Barta's bound for the Heisenberg model on a polyhedron of 12 quadrilaterals and 2 hexagons

For 18 spins 1/2, H = Σ Sᵢ·Sⱼ over 30 bonds: the path 1–2–…–18, 1–4, 1–8, 2–11, 3–16, 4–7, 5–16, 6–15, 8–11, 9–14, 10–13, 12–17, 13–18, 15–18. Bound the lowest energy E with total Sᶻ = 0, and the step from E to the lowest energy with Sᶻ = 1.

Bounds are rounded outwards (lower ones down, upper ones up) unless marked “about”. Errors and the step's range come from the printed bounds.

Rotating the sublattice {1,3,5,7,9,11,13,15,17} by π about z (Marshall) makes every exchange element −1/2, so E ≥ min Hψ/ψ for any ψ > 0 on the 48,620 configurations with 9 spins down. By Lieb–Mattis the ground state has spin (9 − 9)/2 = 0, so E is its energy. If a counts antiparallel bonds, ψ = 1 has Hψ/ψ = 7.5 − a. As a is at most 30 and averages 30×2×9×9/(18×17) = 270/17, −22.5 ≤ E ≤ −8.382.

Take ψ = tᵃ with t = 1.29. Exchanging an antiparallel bond's spins adds −½t^(the change in a) to the diagonal energy. The worst configuration at 12 of the 22 values of a:
a | configurations | down spins of the worst | Hψ/ψ
30 | 2 | {1,3,5,7,9,11,13,15,17} | −7.5 − ½(8t⁻⁴ + 20t⁻⁵ + 2t⁻⁶) ≥ −11.961
25 | 48 | {1,3,4,6,9,11,13,15,17} | −5 − ½(2t + 2 + 2t⁻¹ + 3t⁻² + 4t⁻³ + 5t⁻⁴ + 7t⁻⁵) ≥ −11.781
23 | 232 | {1,3,7,9,11,12,13,15,16} | −4 − ½(t³ + t² + t + 4t⁻¹ + 2t⁻² + 7t⁻³ + 4t⁻⁴ + 3t⁻⁵) ≥ −11.475
21 | 1064 | {2,5,7,8,9,12,13,15,16} | −3 − ½(5t + 3 + 4t⁻¹ + 5t⁻² + 4t⁻³) ≥ −11.710
19 | 3344 | {1,3,6,8,9,12,13,15,16} | −2 − ½(t² + 7t + 6 + 3t⁻¹ + t⁻² + t⁻³) ≥ −12.044
17 | 6856 | {1,3,6,8,11,12,14,15,16} | −1 − ½(t⁵ + t³ + 8t + 4 + t⁻¹ + 2t⁻²) ≥ −12.009
15 | 7184 | {1,2,4,5,6,10,12,13,14} | −½(3t⁵ + t² + 4t + 4 + 3t⁻¹) ≥ −11.934
14 | 5934 | {2,4,5,6,10…14} | 0.5 − ½(t⁶ + 2t⁵ + t⁴ + t² + 2t + 4 + 3t⁻¹) ≥ −12.046
13 | 4232 | {2,3,5,6,10…14} | 1 − ½(t⁶ + t⁵ + 2t⁴ + 2t² + 6t + 1) ≥ −11.894
11 | 1048 | {4…8,10,11,12,13} | 2 − ½(3t⁵ + t⁴ + 3t³ + t² + 3t) ≥ −10.731
9 | 184 | {1,2,5…11} | 3 − ½(3t⁵ + 2t⁴ + t³ + 2t + t⁻¹) ≥ −7.879
7 | 8 | {1…9} | 4 − ½(t⁵ + t⁴ + 3t³ + 2t²) ≥ −4.055
The other values of a give at least −11.972, so E ≥ −12.046. Raising t worsens the row a = 14, and lowering it a = 30. Numerically, those values of a hold 0.49% and 11% of the true state's weight.

For comparison, H is the sum of the stars of 3 and 4 bonds around {1,3,5,7,9,11,13,15,17}, with the minima −(3 + 2)/4 and −(4 + 2)/4, so E ≥ −6×1.25 − 3×1.5 = −12.

The eigenvector certifies −10.98383 ≤ E ≤ −10.98382. Barta's and Rayleigh's bounds, each optimized, with parameters counted after symmetry and errors relative to that upper end:
  tᵃ (1 parameter, 0.2 s): −12.031 (9.5%) and −10.656 (3.0%)
  a factor per bond (8 parameters, 0.2 s): −11.928 (8.6%) and −10.692 (2.7%)
  + pairs at distance 2 (21 parameters, 0.4 s): −11.828 (7.7%) and −10.806 (1.6%)
  + all pairs (40 parameters, 1 s): −11.534 (5.0%) and −10.871 (1.0%)
Rayleigh's best t is about 1.375, and at its unrounded value Barta's bound is about −15.0.

With 8 spins down, such functions give [−11.193, −10.494]. So by them alone the singlet–triplet gap lies between −11.193 + 10.871 = −0.322 and −10.494 + 11.534 = 1.04, which doesn't even show its sign. That sector's eigenvector certifies [−10.55309, −10.55308], and the two eigenvectors narrow the difference to [0.43073, 0.43075].